Frustrating spins 1/2 on a 12-site fragment of the face-centred cubic lattice

All 12 sites have spin s = 1/2. H = Σ J Sᵢ·Sⱼ over 21 bonds:
J = 1 on 1–3, 1–5, 2–4, 2–5, 3–7, 4–8, 5–7, 5–8, 6–9, 7–9, 8–9, 9–10, 9–11, 9–12
J = x on 3–5, 4–5, 5–9, 6–10, 6–11, 7–12, 8–12
As x rises from 0, bound the first point x* at which the ground state's total spin changes.

Bounds are rounded outwards (lower ones down, upper ones up), and the intercepts and slopes of the states' lines are rounded up. Percentages come from the printed bounds.

Write H = A + xB. For x ≤ 0, Lieb–Mattis applies to the sublattices {1,2,6,7,8,10,11,12} and {3,4,5,9}, of spins 8×1/2 = 4 and 4×1/2 = 2, so S = 2. Let E be the lowest energy with S = 2, and F that of the other 6 sectors. Certified diagonalization (<0.1 s) gives, at x = 0:
S | multiplets | energy ≥ | slope ⟨B⟩ ≤
0 | 132 | −4.312 | −0.727
1 | 297 | −4.791 | 0.830
2 | 275 | −5.213 | 1.440
3 | 154 | −4.153 | 1.432
4 | 54 | −2.703 | 1.204
5 | 11 | −0.124 | 1.493
The one sector left out has energy ≥ 3.499.

Split B into solvable pieces, with S(…) summing spins:
  S₅·S(3,4,9) ≥ −(1/2)×(3/2 + 1) = −1.25
  S₆·S(10,11) ≥ −(1/2)×(1 + 1) = −1
  S₁₂·S(7,8) ≥ −(1/2)×(1 + 1) = −1
So B ≥ −1.25 − 1 − 1 = −3.25. By Weyl, F ≥ −4.791 − 3.25x while E's state at x = 0 gives E ≤ −5.212 + 1.44x, so x* ≥ 0.421/4.69 ≥ 0.0897.

E and F are concave, so they lie above their chords and below their states' lines ⟨A⟩ + x⟨B⟩. The spin holds while one of E's lines is under F's chords, and has changed once one of F's lines is under E's chords. A coarse scan first finds the spin changed at x = 0.5, so start there.
x = 0.5: E ≥ −4.562 with line −5.115 + 1.11x, and F ≥ −4.899 (S = 0) with line −4.221 − 1.355x.
  −5.212 + 1.44x minus F's chord is −0.421 at 0 and 0.407 at 0.5, so x* ≥ 0.5×0.421/0.828 ≥ 0.25.
  −4.221 − 1.355x minus E's chord is 0.992 at 0 and −0.3365 at 0.5, so x* ≤ 0.5×0.992/1.3285 ≤ 0.38.
x = 0.3: E ≥ −4.802 with line −5.187 + 1.285x, and F ≥ −4.752 (S = 1) with line −4.696 − 0.18x.
  [0, 0.3] is safe: at worst, at 0.3, −4.801 < −4.752.
  −5.187 + 1.285x minus F's chord is −0.0495 at 0.3 and 0.3545 at 0.5, so x* ≥ 0.3 + 0.2×0.0495/0.404 ≥ 0.324.
  −4.696 − 0.18x minus E's chord is 0.052 at 0.3 and −0.224 at 0.5, so x* ≤ 0.3 + 0.2×0.052/0.276 ≤ 0.338.
x = 0.345: E ≥ −4.7448 with line −5.1764 + 1.2512x, and F ≥ −4.76 (S = 1) with line −4.6865 − 0.2127x.
  −5.1764 + 1.2512x minus F's chord is −0.04904 at 0.3 and 0.015264 at 0.345, so x* ≥ 0.3 + 0.045×0.04904/0.064304 ≥ 0.3343.
  −4.6865 − 0.2127x minus E's chord is 0.05169 at 0.3 and −0.0150815 at 0.345, so x* ≤ 0.3 + 0.045×0.05169/0.0667715 ≤ 0.3349.

So 0.3343 ≤ x* ≤ 0.3349. The width is 0.18% of the lower end, and Weyl's bound reached 27% of that end. To first order in x, S = 0 would cross at (−4.312 + 5.213)/(1.44 + 0.727) ≈ 0.416. Classical spins start to cant near 0.311. Further diagonalization finds a ground state with S = 1 at x = 0.336; S = 0 at x = 0.5, 1 and 1.5; S = 1 at x = 2, 3, 5 and 10.